What does it cost to align the spins of Bi¹⁰⁺?

The bismuth ion Bi¹⁰⁺ has 73 electrons and a fixed nucleus, with H = Σᵢ(−½∇ᵢ² − 83/rᵢ) + W (continuum, nonrelativistic, atomic units), where W sums 1/rᵢⱼ over 2628 pairs. Bound the lowest energy E(S) at total spin S = 1/2, 11/2, 23/2, 33/2, 45/2, 55/2, 63/2, 71/2 and 73/2, and compare it with the ground state's, E₀.

Bounds, including those on the percentage cost of full polarization, are rounded outwards (lower ones down, upper ones up). Gaps and percentages come from the printed numbers.

The Hartree–Fock determinant [Xe] 4f¹⁴ 5d⁵ ⁶S gives E₀ ≤ −20067. A multiplet of spin S or more has a component with 73/2 + S electrons up and 73/2 − S down, which fill levels separately. Without W, shell n holds n² of each at −3444.5/n²:

S | up, by shell | down, by shell | Σ 1/(2n²) | E(S) ≥
1/2 | 1 + 4 + 9 + 16 + 7 | 1 + 4 + 9 + 16 + 6 | 213/50 | −29348
11/2 | 1 + 4 + 9 + 16 + 12 | 1 + 4 + 9 + 16 + 1 | 213/50 | −29348
23/2 | 1 + 4 + 9 + 16 + 18 | 1 + 4 + 9 + 11 | 3363/800 | −28960
33/2 | 1 + 4 + 9 + 16 + 23 | 1 + 4 + 9 + 6 | 1659/400 | −28573
45/2 | 1 + 4 + 9 + 16 + 25 + 4 | 1 + 4 + 9 | 73/18 | −27939
55/2 | 1 + 4 + 9 + 16 + 25 + 9 | 1 + 4 + 4 | 277/72 | −26504
63/2 | 1 + 4 + 9 + 16 + 25 + 13 | 1 + 4 | 265/72 | −25356
71/2 | 1 + 4 + 9 + 16 + 25 + 17 | 1 | 233/72 | −22294
73/2 | 1 + 4 + 9 + 16 + 25 + 18 | 0 | 11/4 | −18945

This already excludes S = 73/2 for the ground state. Smearing the 73 electrons to Gaussians of width s lowers their repulsion, and their difference from a screening charge (charges q shaped like exp(−r²/a²)) has a positive Coulomb energy. Dropping that square gives Onsager's inequality W ≥ Σᵢu(rᵢ) − D, with u(r) = maxₛ[Σq erf(r/√(a² + s²))/r − 1/(√(2π)s)] and D = ΣΣqq′/√(π(a² + a′²)). That leaves independent electrons, whose lowest levels we add up. In −½∇² − 83/r + u with no condition on the spin, (q, a) = (3.6, 0.025), (14.3, 0.092), (32.2, 0.28), (22.6, 0.7) gives D ≤ 7436.17 and, per electron, the lower bounds 1s² −3012.82, 2s² −519.83, 2p⁶ −502.93, 3s² −131.44, 3p⁶ −122.97, 3d¹⁰ −106.75, 4s² −35.50, 4p⁶ −31.67, 4d¹⁰ −24.45, 4f¹⁴ −14.54, 5s² −11.40, 5p⁶ −9.97, 5d⁵ −7.48, so E₀ ≥ −12980.18 − 7436.17 ≥ −20417.

Refitting the screening for each S, and taking a determinant of that spin, brackets each excitation energy:

S | determinant | E(S) ≤ | E(S) ≥ | E(S) − E₀
1/2 | [Xe] 4f¹⁴ 5d⁵ | −20067 | −20417 | 0 to 350
11/2 | [Kr] 4d¹⁰ 4f¹⁴ 5s² 5p³ 5d⁵ 5f² 6s | −20053 | −20401 | 0 to 364
23/2 | [Kr] 4d¹⁰ 4f⁹ 5s 5p³ 5d⁵ 5f⁷ 6s 6p | −19997 | −20335 | 0 to 420
33/2 | [Kr] 4d⁷ 4f⁷ 5s 5p³ 5d⁵ 5f⁷ 6s 6p³ 6d³ | −19897 | −20223 | 0 to 520
45/2 | [Ar] 3d¹⁰ 4s 4p³ 4d⁵ 4f⁷ 5s 5p³ 5d⁵ 5f⁷ 5g⁴ 6s 6p³ 6d⁵ | −19695 | −20005 | 62 to 722
55/2 | [Ar] 3d⁵ 4s 4p³ 4d⁵ 4f⁷ 5s 5p³ 5d⁵ 5f⁷ 5g⁹ 6s 6p³ 6d⁵ | −19088 | −19368 | 699 to 1329
63/2 | [Ne] 3s 3p³ 3d⁵ 4s 4p³ 4d⁵ 4f⁷ 5s 5p³ 5d⁵ 5f⁷ 5g⁹ 6s 6p³ 6d⁵ 6f⁴ | −18489 | −18742 | 1325 to 1928
71/2 | 1s² 2s 2p³ 3s 3p³ 3d⁵ 4s 4p³ 4d⁵ 4f⁷ 5s 5p³ 5d⁵ 5f⁷ 5g⁹ 6s 6p³ 6d⁵ 6f⁷ 7s | −16242 | −16438 | 3629 to 4175
73/2 | 1s 2s 2p³ 3s 3p³ 3d⁵ 4s 4p³ 4d⁵ 4f⁷ 5s 5p³ 5d⁵ 5f⁷ 5g⁹ 6s 6p³ 6d⁵ 6f⁷ 7s 7p | −13131 | −13296 | 6771 to 7286

Here are the certificates for four of these rows. For S = 33/2, (q, a) = (3.8, 0.026), (14.5, 0.094), (28.1, 0.27), (25.9, 0.87) and D ≤ 6791.38 (the unrounded sum of self-energies near 222, 892, 1167, 308 and cross terms near 637, 444, 128, 1608, 484, 902). For S = 45/2, (q, a) = (3.3, 0.024), (12.5, 0.085), (24.4, 0.23), (31.6, 0.82) and D ≤ 6461.97 (the unrounded sum of self-energies near 181, 733, 1033, 486 and cross terms near 527, 393, 143, 1404, 541, 1022). For S = 63/2, (q, a) = (3, 0.023), (11.1, 0.08), (23.2, 0.28), (34.6, 0.83) and D ≤ 5536.45 (the unrounded sum of self-energies near 156, 614, 767, 575 and cross terms near 451, 280, 141, 998, 520, 1034). For S = 73/2, (q, a) = (3.2, 0.038), (12.5, 0.13), (29, 0.39), (27.6, 1) and D ≤ 4673.72 (the unrounded sum of self-energies near 108, 479, 860, 304 and cross terms near 333, 267, 99.6, 995, 386, 841). Lower bounds on the filled levels:

subshell | S = 33/2 | S = 45/2 | S = 63/2 | S = 73/2
1s | 1↑ 1↓ −3025.27 | 1↑ 1↓ −3033.43 | 1↑ 1↓ −3073.43 | 1↑ −3164.66
2s | 1↑ 1↓ −532.05 | 1↑ 1↓ −539.89 | 1↑ 1↓ −574.31 | 1↑ −620.34
2p | 3↑ 3↓ −515.07 | 3↑ 3↓ −523.13 | 3↑ 3↓ −558.91 | 3↑ −611.71
3s | 1↑ 1↓ −143.31 | 1↑ 1↓ −149.98 | 1↑ −171.71 | 1↑ −190.70
3p | 3↑ 3↓ −134.89 | 3↑ 3↓ −141.69 | 3↑ −164.53 | 3↑ −185.48
3d | 5↑ 5↓ −118.80 | 5↑ 5↓ −125.83 | 5↑ −151.44 | 5↑ −175.17
4s | 1↑ 1↓ −44.63 | 1↑ −49.22 | 1↑ −58.26 | 1↑ −66.07
4p | 3↑ 3↓ −40.79 | 3↑ −45.42 | 3↑ −54.75 | 3↑ −63.13
4d | 5↑ 2↓ −33.63 | 5↑ −38.33 | 5↑ −48.39 | 5↑ −57.38
4f | 7↑ −24.02 | 7↑ −28.97 | 7↑ −40.32 | 7↑ −49.14
5s | 1↑ −15.65 | 1↑ −17.54 | 1↑ −20.66 | 1↑ −23.71
5p | 3↑ −14.01 | 3↑ −15.85 | 3↑ −18.97 | 3↑ −22.14
5d | 5↑ −11.08 | 5↑ −12.80 | 5↑ −15.92 | 5↑ −19.10
5f | 7↑ −7.46 | 7↑ −9.00 | 7↑ −11.98 | 7↑ −14.80
5g | empty | 4↑ −5.35 | 9↑ −7.30 | 9↑ −9.46
6s | 1↑ −6.66 | 1↑ −7.35 | 1↑ −8.21 | 1↑ −9.32
6p | 3↑ −6.01 | 3↑ −6.67 | 3↑ −7.49 | 3↑ −8.58
6d | 3↑ −4.91 | 5↑ −5.50 | 5↑ −6.22 | 5↑ −7.20
6f | empty | empty | 4↑ −4.70 | 7↑ −5.38
7s | empty | empty | empty | 1↑ −4.65
7p | empty | empty | empty | 1↑ −4.33

So E(33/2) ≥ −13431.29 − 6791.38 ≥ −20223, E(45/2) ≥ −13542.09 − 6461.97 ≥ −20005, E(63/2) ≥ −13205.45 − 5536.45 ≥ −18742 and E(73/2) ≥ −8621.53 − 4673.72 ≥ −13296. As −20005 > −20067, every ground state of Bi¹⁰⁺ has S ≤ 43/2. S = 33/2 is not excluded: its determinant is 170 above the best one, but its gap is 326. Between neighbouring rows the bounds prove E(45/2) < E(55/2), E(55/2) < E(63/2), E(63/2) < E(71/2) and E(71/2) < E(73/2).

Each gap, split by evaluating the steps in the determinant, against its exchange energy X (uncertified):

S | gap | smearing loss | dropped square | the rest | X | gap/X
1/2 | 350 | 152 | 195 | 3 | 361 | 0.97
11/2 | 348 | 150 | 195 | 3 | 361 | 0.96
23/2 | 338 | 146 | 188 | 4 | 356 | 0.95
33/2 | 326 | 141 | 182 | 3 | 351 | 0.93
45/2 | 310 | 132 | 174 | 4 | 350 | 0.89
55/2 | 280 | 118 | 161 | 1 | 336 | 0.83
63/2 | 253 | 105 | 145 | 3 | 331 | 0.76
71/2 | 196 | 79 | 116 | 1 | 306 | 0.64
73/2 | 165 | 60 | 102 | 3 | 285 | 0.58

From S = 1/2 to 73/2 the antiparallel pairs, which no Fermi hole keeps apart, go from 1332 to 0, and the smearing loss from 42% to 21% of X. Full polarization costs between 33.7% and 35.7% of the total binding energy.